Effective mass along ∇x from the ground state's density, in a tetragonal lattice with space group P4₂/ncm

In the infinite continuum, H = −∇² + (∇²√ρ)/√ρ has ground state √ρ, where

ρ = 1 − 0.4 C₁ + 0.6 C₂
C₁ = sin x sin 2z + sin y sin 2z
C₂ = cos x cos y cos z

The coordinates are the phases of the reciprocal basis vectors, in which ∇² = ∂x² + ∂y² + 0.25∂z². For small k along ∇x the lowest band is φ|k|². Bound φ = m/m*, which is also a mean-field condensate's superfluid fraction at this density.

Bounds are rounded outwards (lower ones down, upper ones up). Percentages come from the printed numbers.

For periodic u, the state √ρ exp(iκ(x + u)) has energy κ²J, where J = ⟨ρ|∇(x + u)|²⟩ is a mean over the cell. The best u is exact to order κ², so φ = min J. Subdividing the cell proves 0.19 ≤ ρ ≤ 1.81, so φ ≥ 0.19. By Cauchy–Schwarz, any conserved current also gives a lower bound. A uniform one gives φ ≥ 1/⟨1/ρ⟩ ≥ 0.83, and straight streamlines (Leggett) the mean of each line's harmonic mean, φ ≥ 0.90. At fixed x, ρ averages to 1, so no u(x) improves on φ ≤ 1.

Any u has a residual r = ∇·ρ∇(x + u), and correcting it would lower J by exactly ⟨r (−∇·ρ∇)⁻¹ r⟩. Replacing ρ there by its extremes puts the minimum between J − R/0.19 and J − R/1.81, where R = ⟨r (−∇²)⁻¹ r⟩. These 15 waves are needed, with −∇²f = tf:

wave | t | mean square
f₁ = cos x sin 2z | 2 | 1/4
f₂ = sin x cos y cos z | 2.25 | 1/8
f₃ = cos y sin z | 1.25 | 1/4
f₄ = cos x sin y | 2 | 1/4
f₅ = cos y sin 3z | 3.25 | 1/4
f₆ = sin 2x | 4 | 1/2
f₇ = sin 2x cos 2z | 5 | 1/4
f₈ = cos 2x cos y sin z | 5.25 | 1/8
f₉ = sin x sin 2y sin z | 5.25 | 1/8
f₁₀ = cos x sin y cos 4z | 6 | 1/8
f₁₁ = cos 2x cos y sin 3z | 7.25 | 1/8
f₁₂ = sin x sin 2y sin 3z | 7.25 | 1/8
f₁₃ = sin 2x cos 2y | 8 | 1/4
f₁₄ = sin 2x cos 4z | 8 | 1/4
f₁₅ = sin 2x cos 2y cos 2z | 9 | 1/8

∇x·∇C₁ = f₁ and ∇x·∇C₂ = −f₂. So u = 0 has r = −0.4 f₁ − 0.6 f₂ and R = 0.4²×(1/4)/2 + 0.6²×(1/8)/2.25 ≈ 0.04000, giving 0.789 ≤ φ ≤ 0.978, which gains nothing from below. Next vary u in f₁ and f₂.

−∇·(C₁∇f₁) = (1/2) f₄ + (1/2) f₆ − (3/2) f₁₀ − f₁₄
−∇·(C₂∇f₁) = (1/8) f₃ + (3/8) f₅ + (5/8) f₈ + (7/8) f₁₁
−∇·(C₁∇f₂) = (3/16) f₃ + (7/16) f₅ − (11/16) f₈ + (11/16) f₉ − (15/16) f₁₁ + (15/16) f₁₂
−∇·(C₂∇f₂) = (1/4) f₆ + (5/16) f₇ + (1/2) f₁₃ + (9/16) f₁₅

With coefficients c₁ and c₂, J = 1 + 0.2 c₁ + 0.15 c₂ + 0.5 c₁² + 0.28125 c₂². Near its minimum, u = −0.2 f₁ − 0.27 f₂ has J ≈ 0.9600 and
r = 0.0075 f₂ − 0.00525 f₃ − 0.04 f₄ − 0.00225 f₅ + 0.0005 f₆ + 0.050625 f₇ + 0.14925 f₈ − 0.07425 f₉ + 0.12 f₁₀ + 0.20625 f₁₁ − 0.10125 f₁₂ + 0.081 f₁₃ + 0.08 f₁₄ + 0.091125 f₁₅.
Then R ≈ 0.00273 (its largest parts being 27% from f₁₁, 19% from f₈ and 11% from f₁₀), so 0.945 ≤ φ ≤ 0.959. The best u has the symmetry of ∇x·∇ρ, and all such waves up to a cutoff give:

symmetrized waves in u | J ≤ | φ ≥ | φ ≤ | width/(1 − φ) | time
4 with t ≤ 2.25 | 0.960 | 0.946 | 0.959 | 30% | 10 ms
9 with t ≤ 4.25 | 0.960 | 0.946 | 0.959 | 30% | 0.6 ms
20 with t ≤ 7.25 | 0.9577 | 0.9532 | 0.9573 | 9.4% | 0.7 ms
45 with t ≤ 12.25 | 0.95689 | 0.95582 | 0.95678 | 2.2% | 19 ms
103 with t ≤ 21 | 0.95664 | 0.95649 | 0.95663 | 0.32% | 8 ms
228 with t ≤ 36.25 | 0.956599 | 0.956583 | 0.956597 | 0.032% | 56 ms
502 with t ≤ 61.25 | 0.95659397 | 0.95659296 | 0.95659387 | 0.0021% | 76 ms

So 1.04537571 ≤ m*/m ≤ 1.04537671. Second order in ρ − 1 gives 1 − 0.04000, which is provably too high, by about 7.8% of 1 − φ. Along ∇z, φ lies in [0.9506, 0.9507], so that direction is heavier.

Changing the modulation gives:

ρ | second order | certified φ
1 − 0.2 C₁ + 0.3 C₂ | 0.9900 | [0.9898, 0.9899]
1 + 0.6 C₂ | 0.9800 | [0.9792, 0.9793]
1 − 0.4 C₁ | 0.9800 | [0.9789, 0.9790]